Exact dimer ground states of a spin-(½, ½, 3/2, 3/2) chain with two dimers per cell

Each cell n ∈ ℤ has spins aₙ, bₙ, cₙ and dₙ of lengths ½, ½, 3/2 and 3/2 (ħ = 1), in that order. With Tₙ = aₙ + bₙ and Uₙ = cₙ + dₙ,

H = D + λV, D = Σₙ [0.5 Tₙ² + 0.5 Uₙ²], V = Σₙ [dₙ·Uₙ₊₁ + bₙ₊₁·Uₙ].

Singlets on these dimers have energy 0. Bracket the range −λ₋ ≤ λ ≤ λ₊ in which no state is lower.

Bounds are rounded outwards (lower ones down, upper ones up), but values after ≈ are rounded to the nearest. Percentages come from the printed bounds.

If C is a spin, or a sum of spins, outside a dimer of total spin T, and has length at most ℓ, then −r T²/2 ≤ C·T ≤ ℓ T²/2, with r = 1 for ℓ = ½ and ℓ + 1 otherwise, the triplet being the worst case. H ≥ 0 as long as each dimer's term in D pays for its terms in λV.

For λ > 0, the terms of V, grouped by dimer, obey (dₙ₋₁ + bₙ₊₁)·Uₙ ≥ −3 Uₙ²/2, so λ₊ ≥ 1/3.

Any state with ⟨λV⟩ < 0 wins once |λ| > ⟨D⟩/|⟨V⟩|. Trial states that gained little or nothing are left out. As a product state that repeats every two cells, couple d₁ + b₃ (spin 2) with c₂ to total spin ½, pointing down, so that ⟨d₁·c₂⟩ = −27/8, ⟨c₂·b₃⟩ = −9/8, ⟨dᶻ₁⟩ = −3/4, ⟨bᶻ₃⟩ = −1/4 and ⟨cᶻ₂⟩ = 1/2; likewise d₂ + b₄ with c₃, pointing up; point a₁ up and a₂ down. Per cell this has ⟨D⟩ = 19/4 and ⟨V⟩ = −21/4, so λ₊ ≤ 19/21 ≈ 0.9048. The best state of a finite run, with singlets elsewhere, gives λ₊ ≤ 0.7203 on c₁…d₂ (total spin 1) and 0.6385 on c₁…b₃ (1). Matrix-product states of bond dimension χ give λ₊ ≤ 0.9268/1.6987 ≤ 0.5456 (χ = 8), 0.7193/1.4287 ≤ 0.5035 (χ = 16) and 0.7286/1.4541 ≤ 0.5011 (χ = 32). Sharing each term among its copies in a cluster, equally or optimally, gives these lower bounds on λ₊:

best cluster tried of each length | equal shares | optimized | short of 0.5011 by | time
c₁…d₂ | 0.366 | 0.396 | 21% | 0.07 s
b₁…d₂ | 0.366 | 0.396 | 21% | 0.1 s
c₁…b₃ | 0.359 | 0.400 | 20% | 0.8 s
b₁…b₃ | 0.359 | 0.400 | 20% | 3 s

So 0.4 ≤ λ₊ ≤ 0.5011. The lower bound comes from the row c₁…b₃, and the upper from the state with χ = 32, by separate certificates that are not printed.

For λ < 0, the terms of −V, grouped by dimer, obey −(dₙ₋₁ + bₙ₊₁)·Uₙ ≥ −2 Uₙ²/2, so λ₋ ≥ 1/2.

As a product state that repeats every cell, couple c₁ + b₂ (spin 2) with a₂ to total spin 3/2, pointing up, so that ⟨c₁·a₂⟩ = −9/8, ⟨a₂·b₂⟩ = −3/8, ⟨cᶻ₁⟩ = 27/20, ⟨bᶻ₂⟩ = 9/20 and ⟨aᶻ₂⟩ = −3/10; point d₁ up. Per cell this has ⟨D⟩ = 123/20 and ⟨V⟩ = 57/10, so λ₋ ≤ 41/38 ≈ 1.0789. Finite runs give λ₋ ≤ 0.9265 on c₁…d₂ (total spin 1) and 0.8046 on c₁…b₃ (1). Matrix-product states give λ₋ ≤ 0.9548/1.3631 ≤ 0.7005 (χ = 8), 0.8044/1.1896 ≤ 0.6762 (χ = 16) and 0.7451/1.1100 ≤ 0.6713 (χ = 32). Clusters give these lower bounds on λ₋:

best cluster tried of each length | equal shares | optimized | short of 0.6713 by | time
c₁…d₂ | 0.4679 | 0.596 | 11% | 0.04 s
b₁…d₂ | 0.4679 | 0.596 | 11% | 0.1 s
c₁…b₃ | 0.4519 | 0.597 | 11% | 0.5 s
b₁…b₃ | 0.4519 | 0.597 | 11% | 2 s

So 0.597 ≤ λ₋ ≤ 0.6713. The lower bound comes from the row c₁…b₃, and the upper from the state with χ = 32, by separate certificates that are not printed.